The ground-state spin of spins 2 on a heptagonal bipyramid

All 9 sites have spin s = 2. H = Σ J Sᵢ·Sⱼ over 21 bonds:
J = 3 on 1–8, 1–9, 2–8, 2–9, 3–8, 3–9, 4–8, 4–9, 5–8, 5–9, 6–8, 6–9, 7–8, 7–9
J = 1 on 1–2, 1–7, 2–3, 3–4, 4–5, 5–6, 6–7
Without diagonalizing, which total spin from 0 to 18 has the least energy E(S)? M is the total Sᶻ.

Bounds are rounded outwards (lower ones down, upper ones up). Differences and the percentage come from the printed bounds.

Lieb–Mattis fails on the loop 1–2–8–1, with its 3 antiferromagnetic bonds. A best collinear state turns 8, 9 down and frustrates 1–2, 1–7, 2–3, 3–4, 4–5, 5–6, 6–7, for an energy −196 + 2×28 = −140 and |M| = 10.

S(A) sums the spins on the sites A, and a ⊗ b → c gives the sizes of two spins and of their sum. In a coupled state Sᵢ acts as gᵢS(A) (projection theorem), with g = 1 at first. Joining A to B adds the energy K times the product S(A)·S(B), where K = Σ J gᵢgⱼ over the bonds between them:
  Align S(1…7) to 14: g = 1/7, inner bonds 7×1×4 = 28.
  Align S(8,9) to 4: g = 1/2.
  S(1…7) with S(8,9), 14 ⊗ 4 → 10: product (110 − 210 − 20)/2 = −60, K = 14×3×(1/7)×(1/2) = 3, energy −180.
So min E ≤ 28 − 180 = −152, with S = 10. DMRG finds nothing lower, which leaves E(10) ≤ −152. Any sector with a lower bound above that is out.

Split H − (2254/65)M into solvable pieces and their symmetry images, whose minima add up to a lower bound. M′ is a piece's own M:
  (47/65) S₁·S₂ − (188/65)M′ is least at 2 ⊗ 2 → 3: (47/65)×0 − (188/65)×3 = −564/65; likewise S₁·S₇, S₂·S₃, S₃·S₄, S₄·S₅, S₅·S₆ and S₆·S₇
  (9/130) S(1,2,8)² − (27/65)M′ is least at spin 2: (9/130)×6 − (27/65)×2 = −27/65 [14 images]
  (59/130) S(8,9)·S(1…6) − (59/13)M′ is least at 4 ⊗ 12 → 9: (59/130)×(−43) − (59/13)×9 = −7847/130 [7 images]
Bonds in several pieces get their full J: 47/65 + 2×9/65 = 1 on 1–2; 6×59/130 + 2×9/65 = 3 on 1–8 (and bonds equivalent by symmetry). The pieces' fields total 6×59/13 + 2×188/65 + 4×27/65 = 2254/65 on 1…7; 7×59/13 + 7×27/65 = 2254/65 on 8, 9. Subtract the squares' s(s+1) terms, 1134/65. The sum is −7×564/65 − 14×27/65 − 7×7847/130 − 1134/65 = −65849/130, so at M = S, E(S) ≥ −65849/130 + (2254/65)S. That reaches −152 at S ≈ 10.22, and excludes S ≥ 11.

A moment bound minimizes ⟨H⟩ requiring only ⟨O†O⟩ ≥ 0 for spin polynomials O of a given degree (at degree 3, scalars and vectors on connected sites), and that S² acts as S(S+1) in the moments used. Optimality adds two facts about a sector's lowest state: ⟨[H, Sᵢ·Sⱼ×Sₖ]⟩ = 0, and ⟨[O, [H, O]]⟩ ≥ 0 for O = Σ c Sᵢ·Sⱼ. Certified bounds on E(S) (costs are for S = 10), with a dash where one wasn't run:
S | multiplets | degree 1 (5 moments, <0.1 s) ≥ | degree 2 (54, <0.1 s) ≥ | + optimality (54, <0.1 s) ≥ | + degree 3 (348, 0.9 s) ≥ | trial ≤
0 | 4600 | −103.33 | – | – | – | –
1 | 13,140 | −119.81 | – | – | – | –
2 | 19,845 | −131.18 | – | – | – | –
3 | 23,940 | −141.76 | – | – | – | –
4 | 25,200 | −151.72 | −119.55 | – | – | –
5 | 23,925 | −161.11 | −126.35 | – | – | –
6 | 20,796 | −169.93 | −132.60 | – | – | –
7 | 16,668 | −178.19 | −138.28 | – | – | –
8 | 12,356 | −185.91 | −143.41 | – | – | –
9 | 8470 | −193.07 | −147.98 | −147.94 | −147.70 | −147.60
10 | 5355 | −199.69 | −152.01 | −152.01 | −152.01 | −152.00
11 | 3108 | −205.77 | −119.01 | −119.01 | −119.01 | −118.99
The spins not listed are already excluded.

Degree 1 removes S = 0 to 4; degree 2 removes S = 5 to 9. E(10) is enclosed to 0.01 (0.0066% of 152). So the ground state has S = 10, as the collinear state suggests. The lowest level of another spin lies between −147.7 + 152 = 4.3 and −147.6 + 152.01 = 4.41 higher.

Uncertified mean ⟨Sᶻᵢ⟩ at M = S = 10 in the last relaxation (trial state in brackets): 1.95 (1.95) on {1…7}, −1.82 (−1.82) on {8,9}. Over all sites they add up to M, apart from rounding.